C–D stretches of iodoethylene, deuterated, with 2 quanta

In iodoethylene (SMILES C=CI), take 2 C–D bonds that share their C atom (with D in place of H), namely those of the CD₂ group, and no other motion. With Δrᵢ a bond's extension and Morse parameters a = (1.91, 1.92) Å⁻¹, let xᵢ = aᵢΔrᵢ ∈ ℝ, pᵢ = −i∂/∂xᵢ and yᵢ = 1 − exp(−xᵢ). Masses, angles and B3LYP/def2-SVP force constants, rounded, give in cm⁻¹

H = 35.7p₁² + 36p₂² − 4.77p₁p₂ + 38900y₁² + 37800y₂² + 110y₁y₂.

With eigenvalues E₀ ≤ E₁ ≤ … counted by multiplicity, enclose the cluster E₃ to E₅, in which the bonds share 2 quanta. All claims are about this model, not about experiment.

Bounds, including derived ones and the highest Ritz value, are rounded outwards (lower ones down, upper ones up), and the fraction paid for each cross term is rounded up. Percentages come from the printed numbers.

Uncoupled, the Morse levels are 2356.888(v + ½) − 35.7(v + ½)² for bond 1 and 2333.067(v + ½) − 36(v + ½)² for bond 2. In products of those states the cluster's diagonal energies are 6826.8 for |20⟩; 6873.8 for |11⟩; 6777.3 for |02⟩. Moving one quantum gives elements such as ⟨20|H|11⟩ = −100.5; for harmonic bonds 1 and 2 with a single quantum it would be −2.385·32.71 + 55/32.71 = −76.3, where 32.71 is the geometric mean of √(38900/35.7) and √(37800/36). The eigenvalues of this block are the usual local-mode estimate, and are not bounds.

To count levels, pay for each cross term out of its two squares (2|ab| ≤ a² + b²). That leaves 0.933 of the pᵢ² terms and 0.998 of the yᵢ² terms, so H is at least a sum of Morse oscillators with levels 2274.286(v + ½) − 33.3081(v + ½)² for bond 1 and 2251.299(v + ½) − 33.588(v + ½)² for bond 2. It gives E₃ ≥ 6547.1, which is 135 too low. But it has just 6 states with at most 2 quanta, and the lowest of the others, |03⟩, proves E₆ ≥ 8596.9.

That is 1611 above the highest Ritz value in those 6 products, 6985.79, so Temple's inequality, with that Ritz vector's variance, gives E₅ ≥ 6973.18. For the other levels it would divide by spacings inside the cluster. Lehmann's method needs only the outer gap: if (H − λ)(H − 8596.9) is negative on a j-dimensional space, then E_(6−j) > λ. The table gives the distance between Lehmann's and Ritz's bounds before rounding, for three levels and for the widest in the cluster, which is also given relative to the cluster's spread of 299.

quanta in the basis | functions | E₀ | E₃ | E₅ | widest | widest/spread | time
≤ 2 | 6 | 0.059 | 11 | 13 | 13 | 4.3% | 20 ms
≤ 4 | 15 | 0.00023 | 1.5 | 0.46 | 1.5 | 0.50% | 20 ms
≤ 6 | 28 | 3.4×10⁻⁶ | 0.0057 | 0.0087 | 0.0087 | 0.0029% | 30 ms
≤ 8 | 45 | 9.6×10⁻⁸ | 0.00020 | 0.00015 | 0.00020 | 6.7×10⁻⁵% | 30 ms

The best enclosures are 2325.74992 ≤ E₀ ≤ 2325.74993 and the following. The last column is the Ritz state's weight on products with all quanta in one bond, uncertified.

level | enclosure | block's eigenvalue | which is | weight
E₃ | [6682.54370, 6682.54391] | 6686.66 | too high | 0.64
E₄ | [6802.17206, 6802.17225] | 6806.25 | too high | 0.97
E₅ | [6981.17740, 6981.17756] | 6985.00 | too high | 0.38

The same calculation encloses the lower clusters. The lowest 2 levels of a cluster span [147.85, 147.86] with 1 quantum and [119.62, 119.63] with 2. So for these C–D bonds the span provably shrinks from 1 to 2 quanta.

Gaps and ratios use the printed bounds unless stated. Intermediate decimals and uncertified values are each rounded from full precision.